OHe⁹⁺ at a bond length of 0.6: a two-sided bound from Temple's inequality, and the terms that raise the lower bound

An electron moves around two fixed nuclei on the z axis: A, of charge 8, at z = −0.3, and B, of charge 2, at z = 0.3. Its distances are a from A and b from B. E is the ground-state energy. In atomic units, without the constant Coulomb energy between A and B,
  H = −∇²/2 + V, with V = −8/a − 2/b.
The task is to bound E from both sides, without a basis set. Proved bounds are rounded outwards at each step, starting from unrounded values. The window and the final percentages come from the printed energies, and a number after “at most” is rounded up.

Use the prolate spheroidal coordinates λ = 5(a + b)/3 and μ = 5(a − b)/3, and let p = λ² − μ², so that λ ≥ 1, −1 ≤ μ ≤ 1 and V = 20μ/p − 100λ/(3p). The lowest state is unique and has no nodes, so it is a function of λ and μ. With Δ = ∇²,
  |∇λ|² = 100(λ² − 1)/(9p), |∇μ|² = 100(1 − μ²)/(9p), ∇λ·∇μ = 0, Δλ = 200λ/(9p), Δμ = −200μ/(9p).

Let E₁ be the next level among states of this form, or the start of their continuum if there is none. On these states (H − E)(H − E₁) ≥ 0, as no level lies between. For a trial state with mean ⟨H⟩ < E₁ and variance σ² = ⟨H²⟩ − ⟨H⟩², that gives
  ⟨H⟩ − σ²/(E₁ − ⟨H⟩) ≤ E ≤ ⟨H⟩ (Temple's inequality).
E₁ may be replaced by a proved lower bound that is still above ⟨H⟩, but not by a variational estimate, which is too high. So first bound E₁ from below.

Give the nuclei shares κ₁ and κ₂ of the kinetic energy, with κ₁ + κ₂ = 1. The two parts are hydrogen-like, with levels −32/(κ₁n²) and −2/(κ₂n²) for n ≥ 1. At the best split, these add up to −(8/n₁ + 2/n₂)²/2. By Weyl's inequality, n₁ = n₂ = 1 bounds the lowest level, and n₁ = 2, n₂ = 1 the second. This proves E₁ ≥ −18.

That argument ignores how much the two nuclei's lowest orbitals overlap. The Birman–Schwinger principle uses it. Let T = (k² − ∇²)/2. The eigenvalues of T⁻¹(1/a) are 1/(kn) for n ≥ 1, and the largest belongs to the Sturmian exp(−ka). So in the inner product ⟨f|T|g⟩,
  kT⁻¹(8/a + 2/b) ≤ 5 + (8Π₁ + 2Π₂)/2,
where Π₁ and Π₂ project on the two nuclei's Sturmians. Their overlap is O = (1 + w) exp(−w), with w = 0.6k, so the second largest eigenvalue of 8Π₁ + 2Π₂ is Λ = 5 − √(9 + 16O²). At most one level lies below −k²/2 if 5 + Λ/2 ≤ k. Iterate, working from unrounded values and rounding k up:
  k | O | Λ | 5 + Λ/2
  6 | 0.1257 | 1.9582 | 5.9791
  5.98 | 0.1269 | 1.9574 | 5.9787
The condition holds at k = 5.98, which proves E₁ ≥ −17.9.

The better of these is E₁ ≥ −17.9. Now take ψ = P exp(−S). For any function g,
  H(g exp(−S)) = (Wg + ∇S·∇g − Δg/2) exp(−S), with W = V + ΔS/2 − |∇S|²/2.
The variance is the mean square of Hψ/ψ − ⟨H⟩, the deviation of the local energy. Each round shows how much of it lies in a few regions, but chooses its term by scanning a fixed list of 14 terms for P and 3 for S, with S limited to three terms in all. A constant in a denominator is tried at two values, and the better is used. Terms are ranked by the lower bound that they give. The best term, one of the next four, the one with the lowest ⟨H⟩ and a few drawn at random are shortlisted and optimized more thoroughly, and the best of them is kept. A large variational calculation, which is no part of the proof, is done first to set the regions and the constants, to measure gains and to judge when to stop.
The tables below are only computed. Those of the shortlists use unrounded values, and leave out near-ties with the best. For each state that is kept, P is optimized again after S is rounded, and ⟨H⟩ and σ² are enclosed by quadrature with rigorous error bounds.

Start with S = 2.43λ + 2.37μ and P = 1.
Then ⟨H⟩ ≈ −35.34430 and σ² ≤ 0.296. Temple's correction is at most 0.296/17.4 ≤ 0.0171, which proves −35.3614 ≤ E ≤ −35.3442.

Round 1. Of five regions, which may overlap, those with the most variance are:
  region | probability | share of σ² | mean deviation there
  b < 0.3 | 1% | 57% | −4.3
  λ > 1.81 | 8% | 6% | 0.44
  μ > −0.3 | 6% | 82% | −1.3
With S = αλ + βμ, some shortlisted terms for P have these values of ∇S·∇g − Δg/2:
  g = μ²: (100(3μ² − 1) + 200β(μ − μ³))/(9p)
  g = λ³: (300(λ − 2λ³) + 300α(λ⁴ − λ²))/(9p)
  g = λ²μ²: (100(μ² − λ²) + 200α(λ³μ² − λμ²) + 200β(λ²μ − λ²μ³))/(9p)
  g = 1/(3 + λ): (100α(1 − λ²)/(3 + λ)² + 100λ/(3 + λ)² + 100(1 − λ²)/(3 + λ)³)/(9p)
With all the parameters optimized again for each shortlisted term:
  term | its coefficient | ⟨H⟩ | σ² | lower bound
  μ² in P | 0.063 | −35.35099 | 0.0993 | −35.3567
  λ³ in P | −0.0031 | −35.34518 | 0.271 | −35.3607
  μ² in S | −0.055 | −35.35075 | 0.107 | −35.3569
  λ²μ² in P | 0.0093 | −35.34463 | 0.275 | −35.3604
  1/(3 + λ) in P | −0.86 | −35.34514 | 0.270 | −35.3606
Keep μ² in P. Rounded, S = 2.43λ + 2.26μ and P = 1 + 0.062μ².
Then ⟨H⟩ ≈ −35.350943 and σ² ≤ 0.101. Temple's correction is at most 0.101/17.4 ≤ 0.00581, which proves −35.35676 ≤ E ≤ −35.35094.

Round 2. Of five regions, which may overlap, those with the most variance are:
  region | probability | share of σ² | mean deviation there
  b < 0.3 | 1% | 66% | −1.6
  λ > 1.81 | 8% | 18% | 0.44
  μ > −0.3 | 7% | 69% | −0.1
With S = αλ + βμ, some shortlisted terms for P have these values of ∇S·∇g − Δg/2:
  g = λ²: (100(1 − 3λ²) + 200α(λ³ − λ))/(9p)
  g = 1/(0.5 + λ): (100α(1 − λ²)/(0.5 + λ)² + 100λ/(0.5 + λ)² + 100(1 − λ²)/(0.5 + λ)³)/(9p)
  g = λμ: (100αμ(λ² − 1) + 100βλ(1 − μ²))/(9p)
  g = μ: (100β(1 − μ²) + 100μ)/(9p)
With all the parameters optimized again for each shortlisted term:
  term | its coefficient | ⟨H⟩ | σ² | lower bound
  λ² in P | −0.017 | −35.351828 | 0.0701 | −35.35585
  1/(0.5 + λ) in P | −0.10 | −35.351860 | 0.0690 | −35.35581
  μ³ in S | −0.027 | −35.352029 | 0.0579 | −35.35535
  λμ in P | −0.034 | −35.350792 | 0.0960 | −35.35629
  μ in P | −0.34 | −35.352195 | 0.0456 | −35.35481
Keep μ in P. Rounded, S = 2.432λ + 1.86μ and P = 1 + 0.23μ² − 0.34μ.
Then ⟨H⟩ ≈ −35.352226 and σ² ≤ 0.0451. Temple's correction is at most 0.0451/17.4 ≤ 0.00260, which proves −35.35483 ≤ E ≤ −35.35222.

Round 3. Of five regions, which may overlap, those with the most variance are:
  region | probability | share of σ² | mean deviation there
  b < 0.3 | 1% | 32% | 0.3
  λ > 1.81 | 8% | 33% | 0.40
  μ > −0.3 | 7% | 35% | 0.03
With S = αλ + βμ, some shortlisted terms for P have these values of ∇S·∇g − Δg/2:
  g = 1/λ: (100/λ³ + 100α/λ² − 100α)/(9p)
  g = μ⁴: (200(5μ⁴ − 3μ²) + 400β(μ³ − μ⁵))/(9p)
  g = λ: (100α(λ² − 1) − 100λ)/(9p)
With all the parameters optimized again for each shortlisted term:
  term | its coefficient | ⟨H⟩ | σ² | lower bound
  1/(0.5 + λ) in P | −0.11 | −35.352769 | 0.0247 | −35.35419
  1/λ in P | −0.044 | −35.352796 | 0.0237 | −35.35415
  μ⁴ in P | 0.039 | −35.352269 | 0.0296 | −35.35397
  λ in P | −0.027 | −35.352214 | 0.0447 | −35.35478
  μ² in S | −0.12 | −35.352270 | 0.0292 | −35.35394
Keep μ² in S, although 1/λ in P gives a lower ⟨H⟩. Rounded, S = 2.431λ + 1.44μ − 0.12μ² and P = 1 + 0.35μ² − 0.78μ.
Then ⟨H⟩ ≈ −35.352243 and σ² ≤ 0.0300. Temple's correction is at most 0.0300/17.4 ≤ 0.00173, which proves −35.35398 ≤ E ≤ −35.35224.

Round 4. Of five regions, which may overlap, those with the most variance are:
  region | probability | share of σ² | mean deviation there
  a < 0.06 | 7% | 10% | −0.03
  λ > 1.81 | 8% | 54% | 0.42
  μ < −0.97 | 8% | 18% | 0.02
With S = αλ + βμ + γμ², some shortlisted terms for P have these values of ∇S·∇g − Δg/2:
  g = μ⁵: (500(3μ⁵ − 2μ³) + 500β(μ⁴ − μ⁶) + 1000γ(μ⁵ − μ⁷))/(9p)
  g = 1/(0.5 + λ): (100α(1 − λ²)/(0.5 + λ)² + 100λ/(0.5 + λ)² + 100(1 − λ²)/(0.5 + λ)³)/(9p)
  g = 1/λ: (100/λ³ + 100α/λ² − 100α)/(9p)
  g = λ³: (300(λ − 2λ³) + 300α(λ⁴ − λ²))/(9p)
With all the parameters optimized again for each shortlisted term:
  term | its coefficient | ⟨H⟩ | σ² | lower bound
  μ⁵ in P | 0.012 | −35.352288 | 0.0277 | −35.35387
  1/(0.5 + λ) in P | −0.12 | −35.352655 | 0.0139 | −35.35345
  1/λ in P | −0.051 | −35.352753 | 0.0105 | −35.35335
  λ³ in P | −0.0060 | −35.352797 | 0.00948 | −35.35334
Keep λ³ in P. Rounded, S = 2.42λ + 1.44μ − 0.122μ² and P = 1 + 0.34μ² − 0.78μ − 0.006λ³.
Then ⟨H⟩ ≈ −35.3527579 and σ² ≤ 0.0103. Temple's correction is at most 0.0103/17.4 ≤ 5.92×10⁻⁴, which proves −35.353350 ≤ E ≤ −35.352757.

Round 5. Of five regions, which may overlap, those with the most variance are:
  region | probability | share of σ² | mean deviation there
  λ > 1.81 | 8% | 42% | 0.02
  μ < −0.97 | 8% | 13% | 0.05
  μ > −0.3 | 7% | 42% | −0.17
With S = αλ + βμ + γμ², some shortlisted terms for P have these values of ∇S·∇g − Δg/2:
  g = μ⁶: (300(7μ⁶ − 5μ⁴) + 600β(μ⁵ − μ⁷) + 1200γ(μ⁶ − μ⁸))/(9p)
  g = μ³: (300(2μ³ − μ) + 300β(μ² − μ⁴) + 600γ(μ³ − μ⁵))/(9p)
  g = λμ: (100αμ(λ² − 1) + 100βλ(1 − μ²) + 200γλ(μ − μ³))/(9p)
With all the parameters optimized again for each shortlisted term:
  term | its coefficient | ⟨H⟩ | σ² | lower bound
  μ⁶ in P | −0.0050 | −35.3527812 | 0.00945 | −35.353323
  μ³ in P | 0.12 | −35.3528974 | 0.00558 | −35.353217
  λμ in P | 0.019 | −35.3528793 | 0.00766 | −35.353318
  μ⁵ in P | 0.010 | −35.3527944 | 0.00855 | −35.353284
  1/λ in P | −0.033 | −35.3529808 | 0.00317 | −35.353162
Keep 1/λ in P. Rounded, S = 2.438λ + 1.43μ − 0.124μ² and P = 1 + 0.339μ² − 0.755μ − 0.004λ³ − 0.033/λ.
Then ⟨H⟩ ≈ −35.3529811 and σ² ≤ 0.00319. Temple's correction is at most 0.00319/17.4 ≤ 1.84×10⁻⁴, which proves −35.353166 ≤ E ≤ −35.352981.
In one more round, the computed lower bound comes within the search's tolerance of the large calculation's E, and the search stops without proving it.

The window is 1.9×10⁻⁴ wide, at most 5.3×10⁻⁶ of the binding energy below the continuum at 0. The large variational calculation gives E ≈ −35.353028 and E₁ ≤ −12.9 (computed). So 75% of the window lies below E, and a better bound on E₁ could cut Temple's correction by at most 23%.